Weighted clusters for a compass-type model on an eight-coordinated cubic net

Spins 1/2 with Pauli matrices σ = (X, Y, Z) sit on an infinite eight-coordinated cubic net. Its 3D cell has six sites (A1 to A6), and A2(0,0,1) is A2 shifted by (0,0,1) cells. Each cell's 24 bonds are equivalent, with K = 1: x-bonds A1–A2(0,0,1), A1–A3(−1,0,1), A1–A5, A1–A6(−2,−2,0), A2–A3, A2–A4, A2–A6(0,0,1), A3–A4(0,−2,0), A3–A5(1,0,1), A4–A5(0,1,0), A4–A6, A5–A6(−2,−1,0); y-bonds A1–A2, A1–A3(−1,1,1), A1–A5(1,1,1), A1–A6(−1,−2,0), A2–A3(1,1,1), A2–A4(1,0,0), A2–A6(0,−1,1), A3–A4(0,−2,−1), A3–A5(2,0,1), A4–A5, A4–A6(−1,−1,−1), A5–A6(−2,−1,−1).
H = Σ K σᵞᵢσᵞⱼ counts each bond once. Here γ is the bond's own axis. Bound the ground-state energy per site, e.

Bounds are rounded outwards (lower ones down, upper ones up). Gaps and percentages come from the printed numbers.

Let k be the mean of ⟨σᵞσᵞ⟩ over the bonds. Then e = 4k. A symmetry that permutes the bonds' axes permutes X, Y and Z with them, by a rotation that includes time reversal if the permutation is odd. A site's half of its bonds splits by axis into anticommuting sums, with norms (2, 2) at A1. Their squares add, so e ≥ −√(2² + 2²) ≥ −2.8285.

Any state bounds e from above. These repeat a unit along the given cell vectors, perhaps with commuting or disjoint gates on top, so that interval arithmetic can evaluate them on the infinite lattice.
optimized unit | repeated by | e ≤
18 unentangled spins | (1,1,−1) (1,0,1) (0,1,1) | −1.6192
18 spins with 72 commuting gates exp(−iθSᶻSᶻ), one a bond, in local axes | (1,1,−1) (1,0,1) (0,1,1) | −1.7160
one 16-site and one 2-site cluster | (1,1,−1) (1,0,1) (0,1,1) | −1.6616
one 16-site and one 2-site cluster joined by three 4-site and two 3-site gates | (1,1,−1) (1,0,1) (0,1,1) | −1.6834

For Anderson's cluster bound, spread one cell's total coupling, 24 for k, over the matching terms in a cluster, to make an operator W. Averaged over its symmetry copies, ⟨W⟩ = 6e in the ground state, so e ≥ λ/6 for its lowest eigenvalue λ. The weights can be tuned, and other terms added with weights that cancel over equivalent places, since neither changes that average. These are six of 50 clusters tried with tuned weights, each the best trade-off of bound and simplicity in its size range, except IV, picked as a weaker contrast:
I, a bond with three of its 14 neighbours: A1, A2(0,0,1), A4(1,0,1), A5(1,1,1), A3(0,0,1)
II, a bond with five of its 14 neighbours: A1, A2(0,0,1), A4(1,0,1), A5(1,1,1), A4(0,0,1), A1(0,0,1), A2
III, a square with four of its 24 neighbours: A1, A2, A4, A5, A6(0,0,1), A6(−2,−1,0), A6(−1,−2,0), A6(−1,−1,−1)
IV, A1 with four of its eight neighbours and four further sites: A1, A5, A2(0,0,1), A3(−1,1,1), A6(−1,−2,0), A4(0,−1,0), A4(0,0,1), A4(−1,−1,0), A4(0,−1,1)
V, A1 with its eight neighbours and two further sites: A1, A2(0,0,1), A6(−2,−2,0), A6(−1,−2,0), A5, A3(−1,0,1), A2, A3(−1,1,1), A5(1,1,1), A4(−1,−1,1), A4(−1,−2,0)
VI, A1 with its eight neighbours and four further sites: A1, A5, A2(0,0,1), A3(−1,1,1), A6(−1,−2,0), A2, A3(−1,0,1), A5(1,1,1), A6(−2,−2,0), A4, A4(1,0,1), A4(−1,−2,0), A4(−1,−1,1)

The table has certified lower bounds on e, with the number of free weights in brackets. The gap is from a row's best bound to the best trial state's energy, relative to that energy's magnitude, 1.7160.
cluster | sites | bonds | equal weights | tuned weights | added pair terms | added four-site terms | gap | seconds
I | 5 | 5 | −2.7596 | −2.6667 (4) | −2.6667 (15) | −2.5629 (27) | 49% | 0.2
II | 7 | 7 | −2.6663 | −2.5392 (6) | −2.5264 (36) | not run | 47% | 0.7
III | 8 | 8 | −2.6763 | −2.5241 (1) | −2.5241 (3) | none free | 47% | 0.5
IV | 9 | 8 | −3.4143 | −2.8285 (1) | −2.8285 (3) | not run | 65% | 0.2
V | 11 | 12 | −2.5106 | −2.4450 (5) | −2.3866 (42) | not run | 39% | 5
VI | 13 | 16 | −2.4172 | −2.3711 (3) | −2.3711 (12) | not run | 38% | 16
On VI, tuned weights close 6.6% of the gap from −2.4172 and added pair terms none. The 8 sites of III beat the 9 of IV by 0.3044.

Number the sites of VI from 1 to 13. Each row's terms share its weight evenly.
for | terms | equal weight | mean in a ground state of that W | tuned weight
k | 1–2, 1–3, 1–4, 1–5 | 6 | −0.543 | 8
k | 1–6, 1–7, 1–8, 1–9 | 6 | −0.543 | 8
k | 2–10, 3–11, 4–13, 5–12 | 6 | −0.665 | 4
k | 6–10, 7–12, 8–11, 9–13 | 6 | −0.665 | 4
Equal weights let k be −0.665 on 2–10 but −0.543 on the equivalent 1–6. Tuning gives these two terms the weights 1.0 and 2.0, and both means become −0.593 in a mixture of the tuned W's lowest states. With these rounded weights, interval Cholesky factorization proves W ≥ −14.2264, so e ≥ −2.3711.

So −2.3711 ≤ e ≤ −1.7160, which is 0.0968 to 0.7519 below the unentangled state's −1.6192. Diagonalizing 12 sites with periods (1,1,0) (1,0,1) (0,1,1) gives an uncertified −1.1599, which the upper bound rules out for the infinite lattice.